Ground state of 22 particles with the logarithmic repulsion −ln r in a 2D harmonic trap

22 identical classical particles move in 2 dimensions, each with the energy U = ρ²/2 at distance ρ from the centre. Each of the 231 pairs adds v = −ln r, with r the straight-line distance. Enclose the lowest energy E₀ over all configurations.

Bounds are rounded outwards (lower ones down, upper ones up). Gaps come from the printed bounds.

The tangent in r² at r = 4.7 gives v ≥ −1.0476 − 0.022635r² (rounded outwards). As Σ_pairs r² ≤ 22 Σρ², each particle is left with U − 0.49797ρ² ≥ 0, and E₀ ≥ −242.0. A regular 22-gon at ρ = 3.24 has the distances 0.922, 1.826, 2.692, 3.503, 4.243, 4.897, 5.451, 5.894, 6.218, 6.414, 6.48. Unrounded, they give v = 0.08099, −0.6019, −0.9902, −1.254, −1.445, −1.589, −1.696, −1.774, −1.827, −1.858, −1.869, with U = 5.2488, so E₀ ≤ −190.0.

The best of 600 numerical descents (7 mirror lines), with its particles grouped by ρ, and with distances and energies from the unrounded positions:
particles | ρ | azimuths φ (°) | nearest r | ΣU | Σv within
1 | 0 | – | 2.004 | 0 | 0
7 | 2.004 | 26 77 129 180 231 283 334 | 1.739 | 14.0602 | −21.4118
14 | 3.74 to 3.87 | 0 26 51 77 103 129 154 180 206 231 257 283 309 334 | 1.699 | 101.4398 | −140.1439
Pairs between rows add −4.8671 (1 with 2), −18.7107 (1 with 3), −130.9933 (2 with 3). The total, verified and rounded up, gives E₀ ≤ −200.626.

Let K(x, x′) = Σ_m K_m(ρ, ρ′) cos m(φ − φ′). If each K_m is a positive semidefinite form in a few functions of ρ, then Σ_ij K, with i = j included, is a sum of squares. Subtracting it and sharing the one-body terms among the pairs gives E₀ ≥ 231 min [v − 2K(x, x′) + W(x) + W(x′)] with W = [U − K(x, x)]/21. With functions adapted to the trial configuration above, a semidefinite program picks K at sampled positions, and the minimum is then bounded rigorously on small cells, and far out by the growth of U. Its dual, the relaxed optimum, is a pair distribution that no configuration need have. The table gives its (uncertified) particle count and mean ρ in zones cut midway between the rows above. Gaps are relative to 22a|v′(a)| = 22.0, with a = 1.70 the median nearest distance.
functions for m = 0, 1, … | relaxed optimum | lower bound | gap | seconds
3 2 1 1 1 | 1.1 at 0.29, 8.05 at 2.12, 12.85 at 3.85 | −207.71 | 32% | 7.0
4 3 2 2 1 1 1 1 | 1.7 at 0.58, 4.38 at 2.09, 15.92 at 3.55 | −202.45 | 8.3% | 6.2
6 4 4 3 3 2 2 2 1 1 1 | 1.19 at 0.45, 7.32 at 2.1, 13.49 at 3.81 | −200.845 | 1.0% | 7.5
8 6 6 5 5 4 4 3 3 3 2 2 1 1 1 1 | 1.06 at 0.19, 7.46 at 2.07, 13.48 at 3.84 | −200.663 | 0.17% | 13
10 8 8 7 7 7 6 6 5 5 4 4 4 3 3 2 2 2 2 1 1 1 | 1 at 0.01, 7.31 at 2.04, 13.69 at 3.83 | −200.650 | 0.11% | 25

A harmonic costs nothing on a thin ring where its own sum vanishes. On the trial's largest row, the unrounded angles give Σ_ij cos m(φ − φ′) = 0, 0, 0, 0, 0, 0, 0, 0, 0, 0, 0, 0, 0, 196 for m = 1 to 14. Most of the best kernel's gap of 0.024 is lost in passing from sampled positions to whole cells.

The number n of particles with ρ < 2.875 is 8 in the trial and 8.31 in the best kernel's relaxed optimum. Once n is fixed, pairs with two, one or no particles there can have separate minima. For n = 8 a new kernel gives 28 × (−0.8733552) + 112 × (−0.8683453) + 91 × (−0.8673983) ≥ −200.642. One more kernel is made for n = 0 to 7 together and one for n = 9 to 22 together (75 s in all), and each n takes the best bound from any kernel, the earlier ones included:
n | E, at least
0 to 5 | −200.436
6 | −200.500
7 | −200.571
8 | −200.642
9 | −200.630
10 | −200.590
11 to 22 | −200.551
Bounds above −200.626 rule out all but n = 8 and 9 for a ground state. In all, −200.642 ≤ E₀ ≤ −200.626, a gap of 0.073% against the tangent's 188%.